Weighted Anderson clusters for a spin-1 Heisenberg strip with two sites, one hexagon and two heptagons per cell

Each cell n ∈ ℤ has spins aₙ and bₙ of length 1 (ħ = 1), and

H = Σₙ [2 (aₙ·bₙ₊₁ + bₙ·aₙ₊₂) + aₙ·aₙ₊₂].

Bound the ground-state energy per cell, e, by sharing each coupling among its copies in a finite cluster, equally and then optimally.

Gaps come from the printed, rounded bounds.

If the translates of K add up to H, then e is at least K's lowest level. All bounds are verified and rounded outwards. On the consecutive sites a₁, b₁, a₂, b₂, a₃, b₃ (written a₁…b₃), equal shares give

K = a₁·b₂ + a₂·b₃ + 2 b₁·a₃ + a₁·a₃.

The lowest sectors of K begin at −8.459 for total spin 0 (15 multiplets), −7.682 for 1 (36), −6.682 for 2 (40) and −4.956 for 3 (29). So e ≥ −8.459.

The lowest multiplet has ⟨a₁·b₂⟩ = −1.86 and ⟨a₂·b₃⟩ = −2.00. To first order, moving part of a positive coupling to a copy with a higher mean raises the level. Optimizing and rounding gives

K = 2 a₁·b₂ + 2 b₁·a₃ + a₁·a₃.

The lowest sectors of K begin at −8.350 for total spin 0, −8.350 for 1, −8.350 for 2 and −6.977 for 3. So e ≥ −8.350. These shares leave a₂ and b₃ out altogether.

Matrix-product states of bond dimension χ give e ≤ −4.889 (χ = 2), −5.447 (χ = 4), −5.733 (χ = 8), −5.810 (χ = 16), −5.867 (χ = 32) and −5.902 (χ = 48). For 6 of the 9 clusters tried, picked by their results, the table has the lower bound with equal shares, that level's total spin, and the bound with optimized shares. A gap is the distance to −5.902 as a fraction of |e| ≈ 5.902.

cluster | spins | states | equal shares | total spin | gap | optimized | gap | time
a₁…a₃ | 5 | 243 | −8.350 | 1 | 41% | −8.350 | 41% | 0.01 s
a₁…b₃ | 6 | 729 | −8.459 | 0 | 43% | −8.350 | 41% | 0.03 s
a₁…a₄ | 7 | 2187 | −7.495 | 1 | 27% | −7.172 | 22% | 0.05 s
a₁…b₄ | 8 | 6561 | −7.043 | 2 | 19% | −6.762 | 15% | 0.3 s
a₁…a₅ | 9 | 19683 | −6.623 | 2 | 12% | −6.524 | 11% | 0.5 s
b₁…b₅ | 9 | 19683 | −6.746 | 3 | 14% | −6.735 | 14% | 0.6 s

So −6.524 ≤ e ≤ −5.902. The lower bound comes from the row a₁…a₅, by a separate certificate that is not printed. On a₁…a₄ optimizing gains 0.323. With the rest kept equal, reweighting aₙ·bₙ₊₁ and bₙ·aₙ₊₂ alone recovers over 99.9% of the unrounded gain; aₙ·aₙ₊₂ alone, under 0.1%.

On a₁…a₅, the rounded shares below, listed from left to right, prove e ≥ −6.540. This cluster's −6.524 in the table above uses the shares before rounding. At the optimum, some state of the lowest level gives all copies of a term one mean. The means are uncertified.

term | copies' means at equal shares | new shares | common mean at the optimum | trial state
aₙ·bₙ₊₁ | −1.47, −1.41, −1.42 | 0.46, 0.44, 1.1 | −1.435 | −1.343
bₙ·aₙ₊₂ | −1.42, −1.41, −1.47 | 1.1, 0.44, 0.46 | −1.435 | −1.342
aₙ·aₙ₊₂ | −0.72, −1.20, −0.72 | 0.45, 0.1, 0.45 | −0.785 | −0.532

With coupling J on aₙ·aₙ₊₂, the cluster a₁…b₃ has these rounded best shares. The upper bounds use χ ≤ 16.

J | equal-share bound | shares of aₙ·bₙ₊₁ | e ≥ | e ≤
0.25 | −8.029 | 2, 0 | −8.022 | −5.514
0.5 | −8.117 | 2, 0 | −8.088 | −5.597
1.5 | −8.969 | 2, 0 | −8.765 | −6.074
2 | −9.585 | 2, 0 | −9.292 | −6.413